Ground-state bootstrap of a triangle of quartic oscillators

On the whole of ℝ³, with ħ = 1, H = 0.125p_x² + 0.5p_y² + 0.5p_z² + V and
  V = 0.5(x² + y² + z²) + 0.1(x⁴ + y⁴ + z⁴) + 0.5(xy + yz) + 2(x² − z²)².
Bound the ground energy E₀ on both sides.

Bounds, including derived ones, are rounded outwards (lower ones down, upper ones up). Widths and growth factors come from the printed numbers, and keep two significant digits.

Expanded, V = 2.1x⁴ − 4x²z² + 0.1y⁴ + 2.1z⁴ + 0.5x² + 0.5xy + 0.5y² + 0.5yz + 0.5z². The ground state is invariant under (x, y, z) → (−x, −y, −z). The partial derivatives of V are
  V_x = 8.4x³ − 8xz² + x + 0.5y
  V_y = 0.4y³ + 0.5x + y + 0.5z
  V_z = −8x²z + 8.4z³ + 0.5y + z
Stationarity, ⟨[H, O]⟩ = 0, gives
  O = xp_x: ⟨p_x²⟩ = 33.6⟨x⁴⟩ − 32⟨x²z²⟩ + 4⟨x²⟩ + 2⟨xy⟩
  O = yp_y: ⟨p_y²⟩ = 0.4⟨y⁴⟩ + 0.5⟨xy⟩ + ⟨y²⟩ + 0.5⟨yz⟩
  O = zp_z: ⟨p_z²⟩ = −8⟨x²z²⟩ + 8.4⟨z⁴⟩ + 0.5⟨yz⟩ + ⟨z²⟩
  O = 4xp_y − yp_x: −8.4⟨x³y⟩ + 1.6⟨xy³⟩ + 8⟨xyz²⟩ + 2⟨x²⟩ + 3⟨xy⟩ + 2⟨xz⟩ − 0.5⟨y²⟩ = 0
  O = 4xp_z − zp_x: −40.4⟨x³z⟩ + 41.6⟨xz³⟩ + 2⟨xy⟩ + 3⟨xz⟩ − 0.5⟨yz⟩ = 0
So E₀ = ⟨ε⟩, with ε = 6.3x⁴ − 12x²z² + 0.3y⁴ + 6.3z⁴ + x² + xy + y² + yz + z².

Every state has ⟨O†O⟩ ≥ 0, and the ground state also has ⟨O†[H, O]⟩ ≥ 0, as O cannot lower its energy. For O = ∂_x + W, with a polynomial W, these are ⟨P⟩ ≥ 0 and ⟨N⟩ ≥ 0, where
  P = 4xV_x + W² − W_x, N = ½V_xx − 2WV_x + 0.125W_x² + 0.5W_y² + 0.5W_z², and likewise in the other variables, with their own ⟨p²⟩ from above as the first term of P.

From below:
  O = ∂_x + 1.5x + 0.4y: P₁ = 33.6x⁴ − 32x²z² + 6.25x² + 3.2xy + 0.16y² − 1.5
  O = ∂_y + 0.4x + 1.1y + 0.2z: P₂ = 0.4y⁴ + 0.16x² + 1.38xy + 0.16xz + 2.21y² + 0.94yz + 0.04z² − 1.1
  O = ∂_z + 0.2y + 1.3z: P₃ = −8x²z² + 8.4z⁴ + 0.04y² + 1.02yz + 2.69z² − 1.3
  ε − 0.125P₁ − 0.5P₂ − 0.5P₃ = 2.1x⁴ − 4x²z² + 0.1y⁴ + 2.1z⁴ + 0.13875x² − 0.09xy − 0.08xz − 0.145y² + 0.02yz − 0.365z² + 1.3875
This equals 1.14 + vᵀGv, where the positive pivots of G's Gaussian elimination show that it is a sum of squares:
  v = (z², yz, y², xz, xy, x², 1), G = [2.1, 0, −0.015, 0, 0.018, −2.02, −0.1825; 0, 0.03, 0, −0.018, −0.0167, −0.0077, 0.01; −0.015, 0, 0.1, 0.0167, 0, −0.022, −0.0725; 0, −0.018, 0.0167, 0.04, 0.0077, 0, −0.04; 0.018, −0.0167, 0, 0.0077, 0.044, 0, −0.045; −2.02, −0.0077, −0.022, 0, 0, 2.1, 0.069375; −0.1825, 0.01, −0.0725, −0.04, −0.045, 0.069375, 0.2475], pivots ≈ 2.1, 0.030, 0.10, 0.026, 0.034, 0.14, 0.015
Hence E₀ ≥ 1.14.

From above:
  O = ∂_x + 9.7x − 0.1y + 0.2z: N₄ = −162.96x⁴ + 1.68x³y − 3.36x³z + 155.2x²z² − 1.6xyz² + 3.2xz³ − 6.8x² − 9.5xy − 0.4xz + 0.1y² − 0.2yz − 4z² + 12.28625
  O = ∂_y − 0.1x + 1.5y − 0.1z: N₅ = 0.08xy³ − 1.2y⁴ + 0.08y³z + 0.1x² − 1.3xy + 0.2xz − 2.4y² − 1.3yz + 0.1z² + 1.63125
  O = ∂_z + 0.2x − 0.1y + 5z: N₆ = 3.2x³z − 1.6x²yz + 80x²z² − 3.36xz³ + 1.68yz³ − 84z⁴ − 4x² − 0.2xy − 0.4xz + 0.1y² − 4.8yz + 2.6z² + 13.01
  −ε − 0.068N₄ − 0.36N₅ − 0.13N₆ = 4.78128x⁴ − 0.11424x³y − 0.18752x³z + 0.208x²yz − 8.9536x²z² − 0.0288xy³ + 0.1088xyz² + 0.2192xz³ + 0.132y⁴ − 0.0288y³z − 0.2184yz³ + 4.62z⁴ − 0.0536x² + 0.14xy + 0.0072xz − 0.1558y² + 0.1056yz − 1.102z² − 3.114015
This equals −4.2 + vᵀGv:
  v = (z², yz, y², xz, xy, x², 1), G = [4.62, −0.1092, −0.018, 0.1096, 0.037, −4.49, −0.551; −0.1092, 0.036, −0.0144, 0.0174, 0.0173, 0.095, 0.0528; −0.018, −0.0144, 0.132, −0.0173, −0.0144, −0.02, −0.0779; 0.1096, 0.0174, −0.0173, 0.0264, 0.009, −0.09376, 0.0036; 0.037, 0.0173, −0.0144, 0.009, 0.04, −0.05712, 0.07; −4.49, 0.095, −0.02, −0.09376, −0.05712, 4.78128, −0.0268; −0.551, 0.0528, −0.0779, 0.0036, 0.07, −0.0268, 1.085985], pivots ≈ 4.6, 0.033, 0.13, 0.011, 0.029, 0.37, 0.085
Hence E₀ ≤ 4.2.

Give weight 1 to x, y and z and weight 2 to each momentum. Both conditions, for all O up to a total weight, and stationarity, for products of two such O, form a semidefinite program in the moments. Its least and greatest ⟨H⟩ bound E₀, and its duals are checked exactly. The width between the bounds is relative to the zero-point energy, E₀ − min V ≈ 1.78.

constraints | free moments | lower | upper | width | seconds
⟨V⟩ with position moments only | 21 | −0.0001 | none | — | 0.02
weight 2, without ⟨O†[H, O]⟩ ≥ 0 | 18 | 1.28 | none | — | 0.03
weight 2 (13 operators) | 18 | 1.28 | 3.97 | 1.5 | 0.05
weight 3 (32 operators) | 52 | 1.7744 | 1.850 | 0.042 | 0.2
weight 4 (71 operators) | 109 | 1.78020 | 1.7823 | 0.0012 | 2
weight 5 (140 operators) | 225 | 1.7803451 | 1.780360 | 8.4×10⁻⁶ | 43

Trial states give E₀ ≤ 1.807 (Hartree product) and E₀ ≤ 1.7803465 (24 oscillator states a variable). The bootstrap's upper bound passes the first at weight 4.

With constraints left out at weight 4, each bound's distance from the opposite end of the best interval, [1.7803451, 1.7803465], grows by the factor in brackets:

restriction | lower | upper
momenta appear in no product | 1.766 (×98) | 3.77 (×1000)
no O above weight 2 mixes variables | 1.767 (×91) | 1.849 (×35)
no O above weight 2 mixes three variables | 1.78019 (×1.1) | 1.7827 (×1.2)
⟨O†O⟩ only without momenta | 1.42 (×2500) | 1.94 (×82)
no O of weight 4 acts on x | 1.7773 (×21) | 1.816 (×18)

The same constraints bound other means. The further columns are uncertified.

mean of | certified at weight 4 | a loose optimum at weight 2, without ⟨O†[H, O]⟩ ≥ 0 | Hartree product state
x² | [0.1662, 0.1681] | 0.3620 | 0.16
y² | [0.42749, 0.42785] | 0.53 | 0.41
z² | [0.2352, 0.2367] | 0.42 | 0.23
xy | [−0.03682, −0.03614] | −0.13 | 0 within 10⁻⁴
yz | [−0.03102, −0.03059] | −0.097 | 0 within 10⁻⁴
xz | [0.00479, 0.00516] | 0.036 | 0 within 10⁻⁴
x⁴ | [0.07409, 0.07462] | 0.1310 | 0.065
p_x² | [1.6040, 1.6117] | 0.76 | 1.65

The loose optimum has ⟨x⁴⟩/⟨x²⟩² = 1.00, as if |x| took a single value, while the true ratio is in [2.621, 2.702]. The covariance of x and y is in [−0.03682, −0.03614], so they are anticorrelated. The harmonic approximation min V + ½Σω, with min V ≈ 0 and ω ≈ 0.37, 0.76, 1.23, gives 1.18, which is provably too low.